Lowest level of a polyomino of 19 squares with hard, free and attractive walls

· · A B C ·
· · D E F ·
G H I J K L
M N O P Q ·
R S · · · ·

In the union of these 19 unit squares, a particle has the energy ∫|∇ψ|² + ∮αψ², so that ∂ψ/∂n + αψ = 0 on the boundary. Here α = −1 along the right of S, the top of ABC and the top of L; α = 0 (free, or Neumann) along the bottom of OPQ, the right of CF and the right of L; and α = ∞ (hard, ψ = 0) on every other wall. Bound the lowest eigenvalue λ, in the continuum, and decide its sign. How does λ respond to a change of one wall?

Bounds are rounded outwards (lower ones down, upper ones up). Gaps come from the printed numbers.

Along a straight run of squares, the energy per unit probability is at least the lowest level of an interval with the same length and end coefficients.

direction | runs | length | α at the ends | level ≥
along x | ABC, DEF | 3 | 0, ∞ | 0.2741
along x | GHIJKL | 6 | 0, ∞ | 0.0685
along x | MNOPQ | 5 | ∞, ∞ | 0.3947
along x | RS | 2 | −1, ∞ | −0.9169
along y | ADIO, BEJP, CFKQ | 4 | −1, 0 | −1.0014
along y | GMR, HNS | 3 | ∞, ∞ | 1.0966
along y | L | 1 | −1, ∞ | 0

No square's two runs are cheaper than I's, so slicing gives λ ≥ −0.9329.

From above, try a piecewise bilinear ψ with these corner values:

 ·  ·  0  8 14 16  ·
 ·  ·  0  3  5  6  ·
 0  0  0  1  2  2  1
 0  0  0  0  1  0  0
 0  0  0  0  0  0  ·
 0  0  0  ·  ·  ·  ·

Summed over A to S, ∫|∇ψ|² = (244 + 406 + 556 + 34 + 52 + 76 + 0 + 0 + 4 + 12 + 16 + 16 + 0 + 0 + 0 + 4 + 4 + 0 + 0)/6 = 712/3 and ∫ψ² = (388 + 2224 + 4060 + 52 + 298 + 544 + 0 + 0 + 4 + 42 + 64 + 28 + 0 + 0 + 0 + 4 + 4 + 0 + 0)/36 = 1928/9. The integral of ψ² is 373 where α = −1. So λ ≤ −1221/1928 ≤ −0.6332.

Hersch's method gives each shared edge its own number p, and adds p∫ψ² over that edge to the energy on one side and −p∫ψ² on the other, which changes nothing in total. Each square then separates into intervals with these Robin coefficients at their ends (α at walls), and λ is at least the lowest square's level. The table gives each interval's two coefficients and its ground state, with rounded constants and coordinates measured within the square, and adds up the exact levels, each rounded down.

square | x ends: ground state | y ends: ground state | level ≥
A | (∞, −0.905): sin(0.529x) | (0.999, −1): cosh(1.00y + 3.7) | 0.2796 − 1.0004 = −0.7208
B | (0.905, −0.3): sin(0.526x + 0.53) | (1.007, −1): sinh(0.999y + 2.8) | 0.2766 − 0.9979 = −0.7213
C | (0.3, 0): cos(0.522(1−x)) | (1.018, −1): sinh(0.997y + 2.3) | 0.2722 − 0.9944 = −0.7222
D | (∞, −0.873): sin(0.609x) | (0.724, −0.999): cosh(1.04y + 0.85) | 0.3714 − 1.0918 = −0.7204
E | (0.873, −0.279): sin(0.540x + 0.55) | (1.014, −1.007): sinh(1.01y + 2.8) | 0.2915 − 1.0119 = −0.7204
F | (0.279, 0): cos(0.505(1−x)) | (1.225, −1.018): sinh(0.988y + 1.1) | 0.2548 − 0.9767 = −0.7219
G | (∞, −1.607): sinh(1.43x) | (−0.509, ∞): sin(1.16(1−y)) | −2.0573 + 1.3364 = −0.7209
H | (1.607, −1.991): cosh(2.00x + 1.1) | (0.44, ∞): sin(1.81(1−y)) | −3.9959 + 3.2737 = −0.7222
I | (1.991, −0.739): sinh(0.394x + 0.20) | (0.633, −0.724): cosh(0.752y + 1.2) | −0.1553 − 0.5659 = −0.7212
J | (0.739, −0.194): cos(0.582x − 0.90) | (0.915, −1.014): cosh(1.03y + 1.4) | 0.3386 − 1.0596 = −0.7210
K | (0.194, 0.587): cos(0.838x − 0.23) | (1.588, −1.225): sinh(1.19y + 0.98) | 0.7027 − 1.4244 = −0.7217
L | (−0.587, 0): cosh(0.850(1−x)) | (∞, −1): y | −0.7219
M | (∞, −1.595): sinh(1.42x) | (0.989, 0.509): cos(1.14y − 0.72) | −2.0118 + 1.2925 = −0.7193
N | (1.595, −0.979): sinh(0.889x + 0.63) | (0.929, −0.44): sin(0.263y + 0.28) | −0.7911 + 0.0689 = −0.7222
O | (0.979, −0.453): sin(0.265x + 0.26) | (0, −0.633): cosh(0.890y) | 0.0701 − 0.7919 = −0.7218
P | (0.453, 0.148): cos(0.744x − 0.55) | (0, −0.915): cosh(1.13y) | 0.5529 − 1.2742 = −0.7213
Q | (−0.148, ∞): sin(1.47(1−x)) | (0, −1.588): cosh(1.70y) | 2.1623 − 2.8836 = −0.7213
R | (∞, −1.239): sinh(0.867x) | (∞, −0.989): sin(0.181y) | −0.7523 + 0.0329 = −0.7194
S | (1.239, −1): sinh(0.964x + 1.0) | (∞, −0.929): sin(0.458y) | −0.9302 + 0.2099 = −0.7203

Hence λ ≥ −0.7222, set by C, H and N. Subdividing tightens this. Each row below uses the optimal p on its grid for the lower bound, and Rayleigh–Ritz with piecewise biquadratic functions for the upper one. The best trial state's kinetic energy is 1.30. Graded parts grow as 1:3:5:… from both ends.

parts per side | numbers p | functions | lower | upper | gap/kinetic energy | time
1 | 27 | 75 | −0.7217 | −0.7184 | 0.25% | 10 ms
2 equal | 130 | 303 | −0.72092 | −0.71993 | 0.076% | 30 ms
4 graded | 564 | 1215 | −0.72043 | −0.72010 | 0.025% | 70 ms
8 graded | 2344 | 4863 | −0.720232 | −0.720137 | 0.0073% | 0.3 s
16 graded | 9552 | 19455 | −0.720169 | −0.720142 | 0.0021% | 1.5 s

The attraction pulls λ below zero, which the bilinear trial state is the first to prove.

With a single wall changed, the same two methods give these enclosures of λ, for seven of the twelve walls.

wall | α | lower | upper
right of S | −1 → 0 | −0.7202 | −0.7201
top of ABC | −1 → 0 | 0.3708 | 0.3720
top of L | −1 → 0 | −0.7159 | −0.7157
right of L | 0 → ∞ | −0.7176 | −0.7174
right of CF | 0 → ∞ | 0.08567 | 0.08618
bottom of OPQ | 0 → ∞ | −0.7192 | −0.7191
bottom of L | ∞ → 0 | −0.7335 | −0.7323